Is there a gap in a chain of 3 species with biased exchange?

Each site of an infinite chain has the states |0⟩, |1⟩, |2⟩, and H = Σhᵢ, where hᵢ acts on 2 consecutive sites as P₁ + P₂ + P₃, with orthogonal projectors on
P₁: 2|01⟩ − 3|10⟩
P₂: |02⟩ − 2|20⟩
P₃: |22⟩
Bound Δ, the infimum of the positive spectrum over all finite defects and domain walls between zero-energy states.

All bounds are rounded outwards (lower ones down, upper ones up). The percentage after “at least” comes from the printed bounds, and is rounded down.

The moves conserve the counts N(1) and N(2). Up to period 3, the repeating patterns on which no term acts are 0, 1, 12 and 112.

Upper bounds. H maps a finite defect in such patterns only to other shapes and positions of it, and any positive level among these is at least Δ (z is the Bloch phase per step, tried at ±1). A search of hundreds of defects for low levels gave these examples:
- …000 2 000… only hops, in steps of 1. On it 5H = 5 − 2z − 2z⁻¹. At z = 1 this is 1/5.
- …1212 0 1212… and …2121 0 2121… form a closed class, which travels in steps of 2. On it 65H = [[72,−26−30z⁻¹], [−26−30z,58]]. At z = 1 the lowest level is (65 − 7√65)/65 ≤ 0.1318.
- …000 1 000… only hops, in steps of 1. On it 13H = 13 − 6z − 6z⁻¹. At z = 1 this is 1/13.

On 3 sites, h₁+h₂ splits the strings on which it acts into connected classes:
001 010 100 (and 1 more with this spectrum): [[4,−6,0], [−6,13,−6], [0,−6,9]]/13, eigenvalues 0, 7/13, 19/13
002 020 200: [[1,−2,0], [−2,5,−2], [0,−2,4]]/5, eigenvalues 0, 3/5, 7/5
012 102 120: [[20,−30,0], [−30,58,−26], [0,−26,52]]/65, characteristic polynomial x(65x² − 130x + 56), eigenvalues 0, (65 − 3√65)/65, (65 + 3√65)/65
021 201 210: [[13,−26,0], [−26,72,−30], [0,−30,45]]/65, characteristic polynomial x(65x² − 130x + 49), eigenvalues 0, (65 − 4√65)/65, (65 + 4√65)/65
022 202 220: [[6,−2,0], [−2,5,−2], [0,−2,9]]/5, eigenvalues 3/5, 7/5, 2
122 (and 1 more with this spectrum): 1
222: 2

Lower bounds. Let εₘ be the least nonzero level of m consecutive terms with open ends. Terms more than 1 apart commute, so their products are ≥ 0, and ‖h‖ ≤ 1. Squaring the block and adding its translates, as Knabe did, then gives Δ ≥ (mεₘ − 1)/(m − 1). Gosset and Mozgunov's weights j(m + 1 − j) on the terms give (ε₇ − 1/12) at m = 7. A semidefinite program also finds a γ for which H² − γH splits into positive m-term pieces and positive distant products, so Δ ≥ γ.
m | largest matrix | εₘ ≥ | in the class of | Knabe | Gosset–Mozgunov | unknowns in the program | γ | seconds
2 | 3 | 0.5038 | 021 | 0.0076 | 0.0076 | 3 | 0.0769230 | 0.04
3 | 6 | 0.3223 | 0211 | none | 0.0309 | – | not run | 0.02
4 | 10 | 0.2370 | 02111 | none | 0.0440 | – | not run | 0.04
5 | 20 | 0.1898 | 021111 | none | 0.0513 | – | not run | 0.09
6 | 35 | 0.1610 | 0211111 | none | 0.0558 | – | not run | 0.2
7 | 70 | 0.1419 | 02111111 | none | 0.0585 | – | not run | 0.5

A short certificate, checked exactly, is M = {h₁,h₂} + ΣᵢΣ_P aᵢ(P) Pᵢ ≥ 0, where h = ΣP:
projector | a₁, a₂ | 1 − Σa
P₁ | 6/13, 6/13 | 1/13
P₂ | 3/5, 21/65 | 1/13
P₃ | 1/2, 11/26 | 1/13
The anticommutators have total weight 1 at distance 1, as in H², and farther terms commute and have products ≥ 0. So the translates of M add up to at most H² − (1/13)H, and Δ ≥ 1/13. On each class of connected states on which a term acts, M is
001 010 100 (and 1 more with this spectrum): [[24,−60,36], [−60,150,−90], [36,−90,54]]/169, eigenvalues 0 (×2), 228/169
002 020 200: [[21,−68,52], [−68,227,−182], [52,−182,156]]/325, characteristic polynomial x(8125x² − 10100x + 231), eigenvalues 0, 0.0233, 1.22
012 102 120: [[600,−1290,780], [−1290,2793,−1716], [780,−1716,1092]]/4225, characteristic polynomial x(54925x² − 58305x + 504), eigenvalues 0, 0.00872, 1.05
021 201 210: [[507,−1534,780], [−1534,4708,−2460], [780,−2460,1350]]/4225, characteristic polynomial x(4225x² − 6565x + 98), eigenvalues 0, 0.0151, 1.54
022 202 220: [[613,−468,104], [−468,562,−552], [104,−552,1533]]/650, eigenvalues 0.0540, 1.26, 2.85
122: 11/26
221: 1/2
222: 38/13

The certificate meets the last defect's level, so Δ = 1/13 exactly. The level ε₇ exceeds Δ by at least 84%.